Free energy of the spin-½ compass–Heisenberg model on the square lattice with axial second neighbours at T = 12

The infinite square lattice with axial second neighbours has a site at each integer (x,y). Sites that differ by (1,0) share a bond of type 1, that differ by (0,1) share a bond of type 2, and those that differ by (2,0) share a bond of type 3. Each site has Pauli matrices X, Y, Z, and H is the sum of −5 XᵢXⱼ − YᵢYⱼ − ZᵢZⱼ over bonds of type 1, −XᵢXⱼ − 5 YᵢYⱼ − ZᵢZⱼ over bonds of type 2 and −XᵢXⱼ − YᵢYⱼ − 5 ZᵢZⱼ over bonds of type 3. Bound f = −T ln tr e^(−H/T) per site.

Bounds are rounded outwards (lower ones down, upper ones up). Gaps and their scale Δ come from the printed numbers, and Δ is rounded up.

Cover the lattice with copies of a tile of N sites. The product of their Gibbs states gives Nf ≤ −T ln tr e^(−H_tile/T) + ⟨cut bonds⟩ (Gibbs–Bogoliubov). For a lower bound, put bonds related by H's symmetries in one class, and divide each coupling in the tile by the share of its class that the tiles keep. H is then the mean of that tiling's symmetric images, and as f is concave in H, Nf is at least the scaled tile's free energy.

The tile 1 = (0,0), 2 = (0,1), repeated by (1,0) and (0,2), has these levels.
even number of ↓: on ↑↑, ↓↓, [−1, 4; 4, −1] gives −5, 3
odd number of ↓: on ↑↓, ↓↑, [1, −6; −6, 1] gives −5, 7
The trace is 2e^(5/12) + e^(−1/4) + e^(−7/12) ≈ 4.3706, and the cut bonds average zero, so f ≤ −8.8494. It lacks a class of bond, and so gives no lower bound.

The tile 1 = (−1,0), 2 = (0,0), 3 = (1,0), repeated by (3,0) and (0,1), has these levels.
even number of ↓: on ↑↑↑, ↑↓↓, ↓↑↓, ↓↓↑, [−7, −4, 0, −4; −4, 5, −6, −2; 0, −6, −3, −6; −4, −2, −6, 5] gives −11.815, −5.461, 7, 10.276
odd number of ↓: on ↑↑↓, ↑↓↑, ↓↑↑, ↓↓↓, [5, −6, −2, −4; −6, −3, −6, 0; −2, −6, 5, −4; −4, 0, −4, −7] gives −11.815, −5.461, 7, 10.276
With them unrounded, the trace is 2e^(0.98455) + 2e^(0.4551) + 2e^(−7/12) + 2e^(−0.8563) ≈ 10.4714, so f ≤ −9.3945.

The tile 1 = (−2,0), 2 = (−1,0), 3 = (0,0), 4 = (1,0), repeated by (4,0) and (0,1), has these levels.
even number of ↓: −3 − 2√65, −1 − 4√10, 3 − 4√13, −9, 11, −1 + 4√10, −3 + 2√65, 3 + 4√13
odd number of ↓: −17, −1 − 4√2, −5, 5 − 2√17, −1 + 4√2, 7 (×2), 5 + 2√17
The trace is e^(1.59) + e^(17/12) + e^(1.14) + e^(0.95) + e^(3/4) + … ≈ 24.9144, so f ≤ −9.6463.

These are the bounds from the most compact tiles found, with times that leave out that search.
N | bonds kept | f ≥ | f ≤ | time
2 | 1 of 6 | – | −8.8494 | <0.01 s
3 | 3 of 9 | – | −9.3945 | <0.01 s
4 | 5 of 12 | – | −9.6463 | <0.01 s
5 | 7 of 15 | – | −9.7964 | <0.01 s
6 | 9 of 18 | −13.3722 | −9.8386 | 0.02 s
7 | 11 of 21 | −13.0993 | −9.9076 | 0.03 s
8 | 14 of 24 | −12.7109 | −10.0745 | 0.04 s
9 | 16 of 27 | −12.6809 | −10.1018 | 0.1 s
10 | 19 of 30 | −12.4610 | −10.2158 | 0.6 s

Now order the sites by y, then x. Give each a shield, a few earlier sites, and let h be its bonds to earlier sites. By strong subadditivity, f is at least the mean over sites of ⟨h⟩ − T[S(site and shield) − S(shield)]. Each term alone is at least −T ln λmax(R), where R is e^(−h/T) traced over the site.
(0,0) has the earlier neighbours (−1,0), (−2,0), (0,−1), and R has eigenvalues 2.414 (×4), 2.737 (×4). Its shield then grows by (2,−1), (1,−1), (3,−1).
So −12 ln(2.737) gives f ≥ −12.09. The Markov entropy decomposition instead minimizes that mean over density matrices that agree wherever their images under H's symmetries overlap, with shields grown to k sites. Its gap to the best tiling's f ≤ −10.2158 is given relative to Δ = 3.09, the most that the best lower bound lets f lie below −T ln 2.
k | unknown averages | f ≥ | gap/Δ | time
3 | 36 | −11.7083 | 48% | 0.07 s
4 | 120 | −11.5979 | 45% | 0.2 s
5 | 291 | −11.4359 | 39% | 1 s
6 | 1593 | −11.4041 | 38% | 110 s

These are some uncertified averages in the density matrices that attain those bounds.
average | k = 3 | k = 4 | k = 6
⟨XX⟩ on (0,0), (1,0) | 0.364 | 0.373 | 0.355
⟨YY⟩ on (0,0), (1,0) | 0.171 | 0.123 | 0.063
⟨ZZ⟩ on (0,0), (1,0) | 0.084 | 0.097 | 0.107
⟨XX⟩ on (0,0), (0,1) | 0.166 | 0.172 | 0.069
⟨YY⟩ on (0,0), (0,1) | 0.350 | 0.323 | 0.322
⟨ZZ⟩ on (0,0), (0,1) | 0.145 | 0.132 | 0.083
⟨XX⟩ on (0,0), (2,0) | 0.166 | 0.178 | 0.170
⟨YY⟩ on (0,0), (2,0) | 0.165 | 0.046 | 0.055
⟨ZZ⟩ on (0,0), (2,0) | 0.329 | 0.342 | 0.332

For comparison, the high-temperature series −T ln 2 − (81/2)T⁻¹ − 16T⁻² + (5911/4)T⁻³ is no bound. It is set beside the bounds on f here.
T | k = 4 ≥ | tiles ≤ | series
48 | −34.167 | −33.803 | −34.108
24 | −18.399 | −17.675 | −18.244
12 | −11.598 | −10.215 | −10.949
6 | −9.393 | −7.151 | −4.512
3 | −8.948 | −6.072 | 37.374